Band gap of a local-pseudopotential model of virtual-crystal GaAs0.5Sb0.5 in the zincblende structure

The lattice is face-centred cubic (F4̄3m), with a = 5.88 Å. In conventional axes, a primitive cell has Ga at (0, 0, 0), and As0.5Sb0.5 at (1/4, 1/4, 1/4). Reciprocal vectors G = (h, j, l) have integer entries that are all even or all odd, and a position τ has phase G·τ = 2π(hτ₁ + jτ₂ + lτ₃).

In eV, an electron has H = 4.35 |k + G|² + V, where |G|² = h² + j² + l², with no spin–orbit coupling and no cutoff on G. V(G) is the mean of w exp(−iG·τ) over the two atoms' positions τ. The model's form factors w vanish except at these G and their images under symmetry:

G | G² | w of Ga | w of As0.5Sb0.5
(1, 1, 1) | 3 | −2.18 | −3.95
(2, 0, 0) | 4 | −1.54 | −2.9
(2, 2, 0) | 8 | 0.37 | −0.23
(3, 1, 1) | 11 | 0.88 | 0.61

The lowest four bands Eₙ(k) are filled. Bound the gap Δ = min E₅(k) − max E₄(k) over the whole zone.

Bounds on V, |k| and the bands are rounded outwards (lower ones down, upper ones up), and scaled squared distances up. Unless stated otherwise, percentages and bounds on Δ come from the printed numbers.

Each species' structure factor gives the Fourier coefficients:

G | count | Σ exp(−iG·τ), Ga | Σ exp(−iG·τ), As0.5Sb0.5 | V(G)
(1, 1, 1) | 8 | 1 | i | −1.09 − 1.975i
(2, 0, 0) | 6 | 1 | −1 | 0.68
(2, 2, 0) | 12 | 1 | 1 | 0.07
(3, 1, 1) | 24 | 1 | −i | 0.44 − 0.305i

With their counts, the sizes add up to about 35.8, and subdividing the cell proves V ≥ −16.3. Symmetry and time reversal leave 1/48 of the zone, a polyhedron with corners Γ = (0, 0, 0), L = (1/2, 1/2, 1/2), X = (1, 0, 0), U = (1, 1/4, 1/4), K = (3/4, 3/4, 0) and W = (1, 1/2, 0). There |k| ≤ 1.119, so beyond a cutoff H ≥ d(G) = 4.35(|G| − 1.119)² − 16.3. Once every d exceeds 14, the Ritz matrix minus Σ V|G⟩⟨G|V/(d − 14) over omitted waves (Schur) is a lower matrix, whose levels below 14 eV are lower bounds. Where a coarse search puts the edges, the two matrices give:

waves | next G² | least d | E₄ at Γ | E₅ at Γ
27 | 11 | 5 | ≤ 8.25, no lower bound | ≤ 9.27, no lower bound
59 | 16 | 20 | [7.65, 7.87] | [8.73, 8.95]
137 | 27 | 56 | [7.812, 7.825] | [8.8961, 8.9060]
283 | 43 | 112 | [7.819338, 7.819400] | [8.901968, 8.902014]

With 283 waves, the main points of the zone have these levels.

k | levels for V = 0 | lower bands, roughly | E₄ | E₅
Γ | 0, 13.05 (×8) | −3.5, 7.8, 7.8 | [7.81, 7.82] | [8.90, 8.91]
L | 3.26 (×2), 11.96 (×6) | −2.3, 2.4, 7.0 | [7.02, 7.03] | [9.46, 9.47]
X | 4.35 (×2), 8.70 (×4) | −1.8, 2.3, 5.8 | [5.84, 5.85] | [9.74, 9.75]
W | 5.44 (×4), 14.14 (×4) | −1.8, 2.5, 5.1 | [5.33, 5.34] | [12.57, 12.58]
U | 4.89 (×3), 9.24 (×2) | −1.8, 2.5, 4.9 | [6.17, 6.18] | [10.28, 10.29]

In between, H(k) − 4.35|k|² is affine in k. So on a tetrahedron, the top Ritz value in the centre's four valence states is convex, and its corner values bound E₄ from above. For E₅, add to the lower matrix a large multiple of the projector on the centre's four lowest states. That has rank four, so the least eigenvalue μ is still at most E₅. For any point c, μ − 4.35|k − c|² is concave in k, so its least value at the corners bounds the whole cell. With rounded entries, twelve tetrahedra give E₅ ≥ 8.47:

corners (worst 6 cells) | μ there | c | 4.35 × squared distance to c | least difference
Γ, (1/2, 0, 0), (1/2, 1/8, 1/8), (1/2, 1/4, 0) | 8.47, 10.28, 10.67, 11.09 | Γ | 0, 1.09, 1.23, 1.36 | 8.47
Γ, (1/4, 1/4, 1/4), (1/2, 1/8, 1/8), (1/2, 1/4, 0) | 8.49, 9.50, 10.69, 11.14 | Γ | 0, 0.82, 1.23, 1.36 | 8.49
Γ, (1/4, 1/4, 1/4), (3/8, 3/8, 0), (1/2, 1/4, 0) | 8.50, 9.55, 11.07, 11.32 | Γ | 0, 0.82, 1.23, 1.36 | 8.50
(1/2, 1/4, 0), L, U, W | 11.20, 8.63, 9.83, 12.10 | (0.57, 0.47, 0.47) | 1.20, 0.03, 1.23, 1.77 | 8.60
(1/2, 1/4, 0), L, K, W | 11.19, 8.64, 9.90, 12.09 | (0.53, 0.53, 0.44) | 1.19, 0.03, 1.27, 1.81 | 8.61
(1/2, 1/8, 1/8), L, U, (1/2, 1/4, 0) | 10.68, 8.73, 9.92, 11.07 | (0.57, 0.47, 0.47) | 1.06, 0.03, 1.23, 1.20 | 8.69

Conversely, E₄ ≥ 7.819338 at Γ and E₅ ≤ 8.902014 there too, so Δ ≤ 1.082676. The slack is the distance to that, as a share of its size. Now bisect the worst cell repeatedly, each half keeping its parent's bound if that is better. Here the corner values and distances aren't rounded.

tetrahedra | max E₄ ≤ | min E₅ ≥ | Δ ≥ | slack | time
3 + 3 | 11.29 | 7.67 | −3.62 | 434% | 0.4 s
12 + 12 | 9.07 | 8.47 | −0.60 | 155% | 2.1 s
50 + 50 | 8.00 | 8.83 | 0.83 | 23% | 9.3 s
200 + 200 | 7.8242 | 8.9019 | 1.0777 | 0.46% | 38 s
600 + 200 | 7.81944 | 8.90196 | 1.08252 | 0.014% | 50 s

So 1.08252 ≤ Δ ≤ 1.082676 eV in this model. Before rounding, the cutoff's uncertainty in the two levels behind the upper bound makes up 76% of this interval. Discarding the cells whose bounds rule them out puts the maximum within 0.19 of Γ and the minimum within 0.0017 of Γ, up to symmetry. The direct gap at Γ is at most 8.902014 − 7.819338 = 1.082676, and so within 0.000156 of Δ.

Measured from E₄ at Γ, band 5 at three of these points depends on the form factors as follows.

w set to 0 at | Γ | L | X
no shell | [1.08, 1.10] | [1.64, 1.66] | [1.92, 1.94]
G² = 3 | [0.00, 0.01] | [−0.92, −0.91] | [−3.68, −3.67]
G² = 4 | [0.92, 0.93] | [0.91, 0.92] | [0.92, 0.93]
G² = 8 | [0.85, 0.86] | [1.54, 1.55] | [1.91, 1.92]
G² = 11 | [0.00, 0.01] | [−0.06, −0.05] | [0.81, 0.82]